A donor at the edge of a square quantum well in a magnetic field

An electron between hard walls at z = 0 and 1.5 has H = ½(p + A)² − 1/r, with r measured from z = 0 on the axis, and A = (−y, x), in effective atomic units. In the continuum, enclose E, the lowest level with L_z = −1, measured from (2/9)π² + 1.

Bounds are rounded outwards (lower ones down, upper ones up), with the costs Δ rounded down, and θ and the lowest K up. Percentages come from the printed bounds, and the one after “at most” is rounded up.

With ρ the distance in the plane, 1/r ≤ 1/ρ, and dropping the diamagnetic term gives the two-dimensional level n = 3/2, E ≥ −2/9 − 2, the last term being B(L_z − 1)/2.

Subband n is sin(nπz/1.5). The next six subbands, 2, 3, 4, 5, 6 and 7, cost 3, 8, 15, 24, 35 and 48 times (2/9)π² more than the lowest, or at least Δ = 6.57, 17.5, 32.8, 52.6, 76.7 and 105. Hydrogen's ground state and the diamagnetic inequality give ⟨1/r⟩ ≤ √(2⟨K⟩) for the whole kinetic energy K. The ratio of that bound to K's excess over the threshold falls as K grows. So in the higher subbands it is greatest at their lowest K, about 9.78, where it's √19.56/6.57 ≤ θ = 0.68. So 0.32Δ is left after the attraction. Let V(ρ) be the elements of 1/r from the lowest subband, with V₁ the diagonal one. Keeping that subband alone, the planar well of depth V₁ bounds E from above. Completing a square with each higher subband's remaining cost gives the deeper well W = V₁ + ΣV²/(0.32Δ), which bounds it from below. The table shows three of the V. Its W sums five, unrounded, and charges the rest of the variance to the sixth Δ.
ρ | 1/ρ | V₁ | V to 2 | V to 3 | V to 4 | variance of 1/r | W | 2.01/ρ − 1.679 + 0.5ρ²
0.06 | 16.7 | 1.60 | 0.73 | 0.40 | 0.29 | 0.90 | 1.90 | 31.8
0.09 | 11.1 | 1.58 | 0.70 | 0.36 | 0.25 | 0.75 | 1.84 | 20.7
0.1 | 10.0 | 1.57 | 0.69 | 0.35 | 0.24 | 0.70 | 1.82 | 18.4
0.2 | 5.00 | 1.47 | 0.56 | 0.23 | 0.13 | 0.39 | 1.63 | 8.39
0.3 | 3.33 | 1.36 | 0.45 | 0.15 | 0.072 | 0.23 | 1.46 | 5.07
0.5 | 2.00 | 1.16 | 0.28 | 0.052 | 0.022 | 0.082 | 1.20 | 2.47
0.8 | 1.25 | 0.920 | 0.14 | 0.0070 | 0.0055 | 0.021 | 0.930 | 1.15
1 | 1.00 | 0.800 | 0.097 | −0.0010 | 0.0033 | 0.0094 | 0.804 | 0.831
2 | 0.500 | 0.466 | 0.020 | −0.0028 | 0.0011 | 4.1e-4 | 0.466 | 1.33
3 | 0.333 | 0.322 | 0.0067 | −0.0012 | 4.4e-4 | 4.6e-5 | 0.322 | 3.49
The last column is proved to exceed W, so E ≥ −2 + 1.679 − 2.01²/(2·1.5²) ≥ −1.219. The mean squared separation along z is 2.25·(1/3 − 0.5/π²) ≈ 0.636, so far out V₁ ≈ 1/ρ − 0.318/ρ³.

Fine staircases put V₁'s level between −0.71346 and −0.71321, so E ≤ −0.71321. All the V² add up to the variance of 1/r in the lowest subband, so W's sum can stop after a few terms, with the remainder charged to the next Δ:
terms | next Δ | lower | gap/binding | seconds
0 | 6.57 | −0.72081 | 1.1% | 0.4
1 | 17.5 | −0.72059 | 1.0% | 0.4
2 | 32.8 | −0.72057 | 1.0% | 0.4
3 | 52.6 | −0.72057 | 1.0% | 0.4
5 | 105 | −0.72057 | 1.0% | 0.4
So one subband misses at most 1.1% of the binding energy, which is taken at the upper bound. The staircases' own error is 3.4% of the last gap.

The one-subband state has ⟨ρ⟩ ≈ 1.25 and ⟨V₁⟩ ≈ 0.730, and ⟨V²⟩/Δ is 0.015/6.57 ≈ 0.0023 for 2, 5.4e-4/17.5 ≈ 3.1e-5 for 3, 1.4e-4/32.8 ≈ 4.3e-6 for 4, 2.7e-5/52.6 ≈ 5.1e-7 for 5 and 1.1e-5/76.7 ≈ 1.4e-7 for 6 (uncertified).

Moving the donor (at the centre only odd n couple):
its z | θ | lower | upper | gap/binding
0.75 | 0.37 | −0.90209 | −0.90052 | 0.17%
0.5625 | 0.68 | −0.89007 | −0.88318 | 0.78%
0.375 | 0.68 | −0.8489 | −0.8373 | 1.4%
0.1875 | 0.68 | −0.7870 | −0.7766 | 1.3%
0 | 0.68 | −0.72057 | −0.71321 | 1.0%
−0.375 | 0.68 | −0.60356 | −0.59984 | 0.62%